Local energies of the spin-(½, 1) XXZ bond-alternating chain with a staggered field along z

Each cell n ∈ ℤ has spins aₙ and bₙ of lengths ½ and 1 (ħ = 1), and

H = Σₙ [aˣₙbˣₙ + aʸₙbʸₙ + 3 aᶻₙbᶻₙ + 2 (bˣₙaˣₙ₊₁ + bʸₙaʸₙ₊₁) + 6 bᶻₙaᶻₙ₊₁ + 0.25 aᶻₙ − 0.25 bᶻₙ].

Bound the ground-state energy per cell, e, by Barta's inequality with Jastrow functions.

Bounds are rounded outwards (lower ones down, upper ones and ⟨H⟩ up). Gaps come from the printed bounds.

Turning every aₙ by π about z leaves no positive off-diagonal element. The ground state is then nonnegative, so for any ψ > 0, e is an average of the local energy Hψ/ψ per cell over configurations, and at least its minimum. For spins of length s and z component m, put ψ = φ Π √binomial(2s, s + m). A step from m to m ± 1 then contributes s ∓ m in place of a square root. A pattern lists the sites in the order a₁, b₁, a₂, … and repeats. In patterns, +, 0 and − are m = 1, 0 and −1.

For φ = 1 the local energy is 4.375 on ↑+, −1.375 on ↑0, −7.125 on ↑−, −7.875 on ↓+ and −4.75 on ↓+↓0, and a search of all patterns finds nothing lower than −7.875.

For φ = Πₙ u^(bᶻₙ) v^((bᶻₙ)²), lowering aᶻₙ and raising bᶻₙ multiplies φ by u v^(2bᶻₙ + 1); lowering bᶻₙ and raising aᶻₙ₊₁, by u⁻¹ v^(−2bᶻₙ + 1) (with the values before the move).

pattern | local energy | at u = 4/3, v = 5/2
↑+ | 4.375 | 4.3750
↑0 | 0.125 − 1.5uv | −4.8750
↑− | −4.125 − 3uv⁻¹ | −5.7250
↓+ | −4.875 − 3u⁻¹v⁻¹ | −5.7750
↑0↑− | −2 − 1.5uv⁻¹ − 0.75uv | −5.3000

Each piece of the local energy depends on at most two consecutive spins, so a configuration is a path through overlapping words, and the lowest is a cycle. The table shows a few, including the lowest from a search of them all, the pattern ↓+, so e ≥ −5.775.

For φ = Πₙ u^(bᶻₙ) v^(2 aᶻₙbᶻₙ) w^((bᶻₙ)²) t^(2 bᶻₙaᶻₙ₊₁), lowering aᶻₙ and raising bᶻₙ multiplies φ by u v^(−2bᶻₙ − 1) w^(2bᶻₙ + 1) t^(−2bᶻₙ₋₁ + 2aᶻₙ₊₁); lowering bᶻₙ and raising aᶻₙ₊₁, by u⁻¹ v^(−2aᶻₙ + 2bᶻₙ₊₁) w^(−2bᶻₙ + 1) t^(2bᶻₙ − 1).

pattern | local energy | at u = 7/4, v = 4/5, w = 5/4, t = 4/7
↑+ | 4.375 | 4.3750
↑0 | 0.125 − 0.5uv⁻¹wt − uvwt⁻¹ | −3.7188
↑− | −4.125 − uvw⁻¹t³ − 2uv³w⁻¹t | −5.1532
↓+ | −4.875 − u⁻¹vw⁻¹t³ − 2u⁻¹v³w⁻¹t | −5.21073
↑+↓0 | −0.875 − u⁻¹v⁻¹w⁻¹t − 0.25u⁻¹v⁻¹wt − 0.5uv⁻³wt⁻¹ | −5.0675
↑0↓0 | −0.75(u⁻¹v⁻¹wt⁻¹ + uv⁻¹wt⁻¹) | −4.7607
↑+↓+↑0↓0 | −0.125 − 0.375u⁻¹v⁻¹wt⁻¹ − 0.75u⁻¹vw⁻¹t − 0.25uv⁻³wt⁻¹ − 0.125uv⁻¹wt⁻³ | −4.5687

With words of four spins, the search finds no cycle below the pattern ↓+, so e ≥ −5.2108.

A matrix-product state of bond dimension 16 gives e ≤ −5.165744. Each row below optimizes one factor for every product of z components of its type, but for the conserved total, whose factor affects only ⟨H⟩ and is tuned for that. Distances count places in the order above. The factors printed above were simplified, so a row of the same type can do better. A gap is the distance to −5.165744 as a fraction of |e| ≈ 5.165744.

products | factors | e ≥ | gap | some lowest patterns | ⟨H⟩ in ψ | time without ⟨H⟩
one site | 2 | −5.654 | 9.5% | ↑0, ↑−, ↓+ | −1.227 | 0.02 s
pairs, distance ≤ 1 | 4 | −5.183 | 0.33% | ↑−, ↓+, ↑+↓0 | −4.572 | 0.03 s
pairs, distance ≤ 2 | 6 | −5.1721 | 0.12% | ↓+, ↑+↓0, ↑0↓+ | −4.067 | 0.06 s
pairs, distance ≤ 3 | 8 | −5.1709 | 0.10% | ↑−, ↓+, ↑+↓0 | −4.188 | 0.08 s
pairs, distance ≤ 4 | 10 | −5.1702 | 0.086% | ↑−, ↓+, ↑0↓+↓+ | −4.259 | 0.4 s
degree ≤ 4, distance ≤ 1 | 6 | −5.1756 | 0.19% | ↑−, ↓+, ↑+↓0 | −4.621 | 0.05 s
degree ≤ 4, distance ≤ 2 | 16 | −5.1706 | 0.094% | ↑0, ↑−, ↓+ | −4.992 | 0.5 s

So local energies and that state give −5.1702 ≤ e ≤ −5.165744. The lower bound comes from the optimized factors of the row “pairs, distance ≤ 4”, by a separate certificate that is not printed. For comparison, locally translation-invariant density matrices on seven spins give e ≥ −5.165749 (2 s). Altogether, with those density matrices, −5.165749 ≤ e ≤ −5.165744.